Ground state of 6 logarithmic charges on the interval (−1, 1) beside 3 fixed charges

6 classical unit charges move on the interval (−1, 1), with the pair energy −ln|x − x′|. Each also has the energy U(x) = −(1/2) ln|x + 1| − ln|x| − (3/2) ln|x − 1|, from a charge 1/2 fixed at −1, a charge 1 fixed at 0 and a charge 3/2 fixed at 1. Find the lowest energy E₀, and how many charges lie on each side of 0.

Bounds, including the cost of any other n, are rounded outwards (lower ones down, upper ones up). Gaps come from the printed bounds.

With the order fixed, and the number n of charges left of 0, every term is convex, so the energy lies above its tangent plane and a stationary point is that sector's minimum. Following Stieltjes, let y = Π(x − x_i). The force on x_i from the other mobile charges is y″/(2y′), and must equal U′ = −(1/2)/(x + 1) − 1/x − (3/2)/(x − 1). So (x³ − x)y″ + (6x² + 2x − 2)y′ vanishes at all 6 zeros of y, and is a multiple of y. The leading power fixes the factor as 66x + λ, with λ still free.

Moving 66xy to the left leaves a tridiagonal eigenvalue problem for λ:
1 ↦ −66x
x ↦ −60x² + 2x − 2
x² ↦ −52x³ + 4x² − 6x
x³ ↦ −42x⁴ + 6x³ − 12x²
x⁴ ↦ −30x⁵ + 8x⁴ − 20x³
x⁵ ↦ −16x⁶ + 10x⁵ − 30x⁴
x⁶ ↦ 12x⁶ − 42x⁵
The leading minors of λ minus this matrix, by the three-term recursion, are
λ
λ² − 2λ − 132
λ³ − 6λ² − 484λ + 528
λ⁴ − 12λ³ − 1072λ² + 4680λ + 79200
λ⁵ − 20λ⁴ − 1816λ³ + 18296λ² + 448320λ − 1077120
λ⁶ − 30λ⁵ − 2516λ⁴ + 47256λ³ + 1230160λ² − 9772320λ − 60508800
λ⁷ − 42λ⁶ − 2828λ⁵ + 90888λ⁴ + 1883440λ³ − 36829152λ² − 244512000λ + 1449930240

The last has 7 real roots. Each gives a y with a different n, as isolating its zeros in interval arithmetic shows, so every sector is covered. Σx and E use the unrounded zeros.
λ | Σx | zeros | n | E, at least
−41.888 | −3.368 | −0.974, −0.868, −0.694, −0.481, −0.263, −0.087 | 6 | 20.3979
−23.919 | −2.245 | −0.969, −0.843, −0.637, −0.386, −0.144, 0.734 | 5 | 14.5391
−9.057 | −1.316 | −0.963, −0.813, −0.566, −0.264, 0.488, 0.802 | 4 | 11.8579
4.054 | −0.497 | −0.956, −0.774, −0.466, 0.277, 0.586, 0.837 | 3 | 11.765814
18.747 | 0.422 | −0.943, −0.7, 0.15, 0.398, 0.653, 0.863 | 2 | 14.2303
36.557 | 1.535 | −0.911, 0.09, 0.27, 0.492, 0.709, 0.885 | 1 | 19.7764
57.506 | 2.844 | 0.06, 0.191, 0.369, 0.567, 0.754, 0.903 | 0 | 29.1899
Each sector attains its E, so 11.765814 ≤ E₀ ≤ 11.765815, with n = 3. Any other n costs at least 0.092 more. For n = 3, y ≈ x⁶ + 0.4966x⁵ − 1.302x⁴ − 0.4770x³ + 0.4828x² + 0.09496x − 0.04684.

Cluster bounds, for comparison. Averaging over all subsets of m charges, E is 30/(m(m − 1)) times the mean energy of a subset in the weaker field tU, with t = (m − 1)/5. The same equation gives a subset's minimum. The last column is the gap per pair, relative to the unit coupling.
m | t | best positions | minimum | factor | lower bound | gap
2 | 1/5 | −0.901, 0.692 | −0.03188 | 15 | −0.479 | 82%
3 | 2/5 | −0.939, −0.417, 0.721 | 1.23809 | 5 | 6.190 | 37%
4 | 3/5 | −0.942, −0.573, 0.364, 0.8 | 3.55414 | 5/2 | 8.885 | 19%
5 | 4/5 | −0.955, −0.735, −0.372, 0.439, 0.802 | 6.92118 | 3/2 | 10.381 | 9.2%